Exactly solvable pieces for the spin-1/2 Heisenberg model on the diamond-decorated honeycomb lattice, J = (1, 1)

Spins 1/2 sit on the infinite honeycomb lattice with every bond replaced by a bonded pair of sites, each joined to both its ends. Its 2D cell has eight sites (A1, A2, B1 to B6), and B3(−1,0) is B3 shifted by (−1,0) cells. Each cell's 15 bonds form two symmetry classes:
class 1, J₁ = 1: A1–B1, A1–B2, A1–B3(−1,0), A1–B4(−1,0), A1–B5, A1–B6, A2–B1, A2–B2, A2–B3, A2–B4, A2–B5(0,1), A2–B6(0,1) (making a connected net)
class 2, J₂ = 1: B1–B2, B3–B4, B5–B6 (making dimers)
H = Σ J Sᵢ·Sⱼ counts each bond once, with ħ = 1. Bound the ground-state energy per site, e.

Decimal bounds are rounded outwards (lower ones down, upper ones up). Gaps and percentages come from the printed numbers.

Let cₖ be the mean of ⟨S·S⟩ over class k. The classes have 3/2 and 3/8 bonds per site, so e = (3/2)c₁ + (3/8)c₂. An operator inequality on a small piece, averaged over its symmetry copies, constrains c₁ and c₂ in any state. Minimizing e under such constraints gives a lower bound. A piece's sites are numbered as listed, and a sum of spins shares its letter with its quantum number.

Single bonds allow −3/4 ≤ c₁, c₂ ≤ 1/4, so e ≥ −45/32, with the optimum c = (−3/4, −3/4).

Stars.
(a) On the three-arm star {B1, A1, A2, B2}, K = S₂+S₃+S₄ and T = S₁+K give S₁·K = (1/2)T(T+1) − (1/2)K(K+1) − 3/8, with minimum −5/4 at (K, T) = (3/2, 1) (next −3/4 at (1/2, 0), then 1/4 at (1/2, 1)). Its bonds 1–2, 1–3 (class 1) and 1–4 (class 2) give 2c₁ + c₂ ≥ −5/4, which the last optimum's −9/4 violates.
(b) On the six-arm star {A1, B1, B2, B5, B6, B3(−1,0), B4(−1,0)}, K = S₂+…+S₇ and T = S₁+K give S₁·K = (1/2)T(T+1) − (1/2)K(K+1) − 3/8, with minimum −2 at (K, T) = (3, 5/2) (next −3/2 at (2, 3/2), then −1 at (1, 1/2)). Its six bonds of class 1 give 6c₁ ≥ −2, which the last optimum's −9/2 violates.
By (a) and (b), e = (3/8)(2c₁ + c₂) + (1/8)(6c₁) ≥ −15/32 − 1/4 = −23/32, now at c = (−1/3, −7/12).

Simplices.
(c) On the triangle {A2, B1, B2}, T = S₁+S₂+S₃ gives S₁·S₂ + S₁·S₃ + S₂·S₃ = (1/2)T(T+1) − 9/8, with minimum −3/4 at T = 1/2 (next 3/4 at 3/2). Its bonds 1–2, 1–3 (class 1) and 2–3 (class 2) give 2c₁ + c₂ ≥ −3/4, which the last optimum's −5/4 violates.
By (b) and (c), e = (1/8)(6c₁) + (3/8)(2c₁ + c₂) ≥ −1/4 − 9/32 = −17/32, now at c = (−1/3, −1/12).

Complete multipartite pieces.
(d) On the square {A1, A2, B1, B2} (opposite corners first), K = S₁+S₂, L = S₃+S₄ and T = K+L give K·L = (1/2)T(T+1) − (1/2)L(L+1) − (1/2)K(K+1), with minimum −2 at (K, L, T) = (1, 1, 0) (next −1 at (1, 1, 1)). Its four bonds of class 1 give 4c₁ ≥ −2, which the last optimum's −4/3 satisfies.
They gain nothing, as c = (−1/3, −1/12) still satisfies the one inequality kept for these pieces.

Pieces with weighted inner bonds.
(e) On the three-triangle windmill {A1, B1, B2, B5, B6, B3(−1,0), B4(−1,0)}, K = S₂+S₃, L = S₄+S₅, M = S₆+S₇, N = K+L+M and T = S₁+N give 2S₁·N + S₆·S₇ + S₄·S₅ + S₂·S₃ = T(T+1) − N(N+1) + (1/2)M(M+1) + (1/2)L(L+1) + (1/2)K(K+1) − 3, with minimum −13/4 at (K, L, M, N, T) = (0, 0, 1, 1, 1/2), (0, 1, 1, 2, 3/2) and (1, 1, 1, 3, 5/2) (next −9/4), up to swapping like groups of sites. Its bonds 1–2, 1–3, 1–4, 1–5, 1–6, 1–7 (class 1) and 2–3, 4–5, 6–7 (class 2), counted with their weights, give 12c₁ + 3c₂ ≥ −13/4, which the last optimum's −17/4 violates.
By (e), e = (1/8)(12c₁ + 3c₂) ≥ −13/32, now at c = (−1/6, −5/12).

Trial states give upper bounds.
Put B1, B2, B3, B4, B5 and B6 down and A1 and A2 up in every cell. Then 12 of 12 and 0 of 3 bonds are antiparallel, so c = (−1/4, 1/4) and e ≤ −9/32 = −0.28125.
On each antiparallel bond, with i up and j down, now apply exp(−2iθ SˣᵢSʸⱼ), and write s = sin θ, u = cos θ. These gates commute, and a partner of spin S shortens a site's mean spin by u^(2S). Summing 2S over a site's partners gives m = 6 (A1, A2) and 2 (B1, B2, B3, B4, B5, B6). With g = uᵐ⁻¹, a gated bond's ⟨S·S⟩ is multiplied by gᵢgⱼ + s(gᵢ + gⱼ), and any other's by u^(2S) for each partner that its ends don't share:
  c₁ = −(1/4)u⁶ − (1/4)su − (1/4)su⁵
  c₂ = 1/4
At s = 0.27, c ≈ (−0.32007, 0.25) and e ≤ −0.3863.
Or isolate the braced square {B1, B2, A1, A2} and the bonds {B3, B4} and {B5, B6}, repeated in every cell. Rotation-averaged ground states make all other bonds vanish. On {B1, B2, A1, A2}, K = S₃+S₄ and T = S₁+S₂+K give S₁·S₂ + S₁·K + S₂·K = (1/2)T(T+1) − (1/2)K(K+1) − 3/4, with minimum −7/4 at (K, T) = (1, 0). So e ≤ (−7/4 − 2 × 3/4)/8 = −13/32 = −0.40625.

Each row keeps the pieces above it, except in the last column. Gaps run from the exact fractions above to the −13/32 of the product of pieces, relative to its magnitude.
pieces added | inequalities kept for these pieces (the strongest for each left side) | e ≥ | gap | e ≥ from these and single bonds
single bonds | 4 | −1.4063 | 246% | −1.4063
stars | 3 | −0.7188 | 77% | −0.7188
simplices | 1 | −0.5313 | 31% | −0.6563
complete multipartite pieces | 1 | −0.5313 | 31% | −1.0313
pieces with weighted inner bonds | 12 | −0.4063 | 0% | −0.4063
The last column also rests on:
  for simplices, e = (3/8)(−c₂) + (3/4)(2c₁ + c₂) ≥ −3/32 − 9/16 = −21/32
  for complete multipartite pieces, e = (3/8)c₂ + (3/8)(4c₁) ≥ −9/32 − 3/4 = −33/32
Of the inequalities kept in all rows together, twelve aren't printed above, as no bound in the table needs them.

The bounds meet, so e = −13/32 and the product of pieces is an exact ground state. With e ≤ −13/32, the inequalities above force −0.334 ≤ c₁ ≤ −0.166; c₂ ≥ −0.417.

Varying J₂ alone needs no new inequality. The bound is then a broken line:
J₂ | optimal c | e ≥
0 to 1 | (−1/3, 1/4) | −1/2 + (3/32)J₂
1 to 2 | (−1/6, −5/12) | −1/4 − (5/32)J₂